Casimir inequalities for the spin-(3/2, ½, 3/2) Heisenberg trimerized chain

Each cell n ∈ ℤ has spins aₙ, bₙ and cₙ of lengths 3/2, ½ and 3/2 (ħ = 1), and

H = Σₙ [4 (aₙ·bₙ + bₙ·cₙ) + 3 cₙ·aₙ₊₁].

Bound the ground-state energy per cell, e, in exact rationals by adding angular momenta.

Bounds and percentage ranges are rounded outwards (lower ends down, upper ends up), but a fraction's decimal after ≈ is rounded to the nearest. The gap and percentages come from the printed bounds.

Averaged over n, let x = ⟨aₙ·bₙ + bₙ·cₙ⟩/2 and y = ⟨cₙ·aₙ₊₁⟩, so that e = 8x + 3y. A block here is two groups of spins, with one coupling inside each and one between them. The pairs in a group of total length A add up to [A(A + 1) − Σs(s + 1)]/2, and groups of lengths A ≥ B have a scalar product in [−B(A + 1), AB]. A block's lowest level, averaged over its images under the lattice's symmetries, is a linear inequality on the means, and a linear program combines these.

Single bonds give x ≥ −5/4 and y ≥ −15/4, so e ≥ −10 − 45/4 = −85/4 = −21.25.

Blocks of three spins:
- b₁·(a₁ + c₁) ≥ −½×(3 + 1), so x ≥ −1 (the last optimum had −5/4).
- c₁·(b₁ + a₂) ≥ −3/2×(2 + 1), so x + y ≥ −9/2 (was −5).
Then e = 5x + 3(x + y) ≥ −5 − 27/2 = −37/2 = −18.5. An optimal point is x = −1, y = −7/2. Such blocks of four, five or six gain nothing in x and y alone.

All two-group blocks of up to six among seven consecutive spins (ordered a₁, b₁, c₁, a₂, …), with 12 unknowns, stay at −37/2.

From above, take products of blocks in which two groups at full length are coupled to their least total spin. The projection theorem gives the moments, and a bond between blocks has their product. Periods of 1, 2 and 3 cells were searched.
- Single spins, repeated every two cells: point a₁, c₁, b₂ up and b₁, a₂, c₂ down. Then x = −3/4 and y = −9/4, so e ≤ −51/4 = −12.75.
- Pairs, repeated every two cells: couple a₁ with b₁ to total spin 1, pointing up, so that ⟨a₁·b₁⟩ = −5/4, ⟨aᶻ₁⟩ = 5/4 and ⟨bᶻ₁⟩ = −1/4; likewise c₂ with b₂, pointing down; couple c₁ with a₂ to a singlet, so that ⟨c₁·a₂⟩ = −15/4. Then x = (−2×5/4 + 2×0)/4 = −5/8 and y = (−15/4 − 25/16)/2 = −85/32, so e ≤ −415/32 ≈ −12.9688.
- Up to five spins, repeated every two cells: couple c₁ + b₂ (spin 2) with a₂ to total spin ½, pointing down, so that ⟨c₁·a₂⟩ = −27/8, ⟨a₂·b₂⟩ = −9/8, ⟨cᶻ₁⟩ = −3/4, ⟨bᶻ₂⟩ = −1/4 and ⟨aᶻ₂⟩ = 1/2; likewise c₂ + b₃ with a₃, pointing up. Then x = (−2×9/8 − 2×3/16)/4 = −21/32 and y = −27/8, so e ≤ −123/8 = −15.375.

Numerically, weighted clusters of 8 spins certify e ≥ −17.462 (0.2 s for the best cluster tried), and a matrix-product state of bond dimension 32 certifies e ≤ −17.261 (1 s). The gap between the rational bounds −37/2 and −123/8 is 3.13, about 18% of |e| ≈ 17.261. By the numerical bounds, the rational lower bound's own error is 33 to 40% of that gap.

The matrix-product state has x = −0.915 and y = −3.314 (uncertified). Its excess over −37/2 is the sum of each inequality's slack times its multiplier:

inequality | slack | multiplier | product
x ≥ −1 | 0.085 | 5 | 0.425
x + y ≥ −9/2 | 0.271 | 3 | 0.813

These products, from the rounded means, add up to 1.238.

With coupling J on the y bonds, e = 8x + Jy. The inequalities above give:

J | optimal x, y | e ≥
0 to 8 | −1, −7/2 | −8 − (7/2)J
8 to 16 | −3/4, −15/4 | −6 − (15/4)J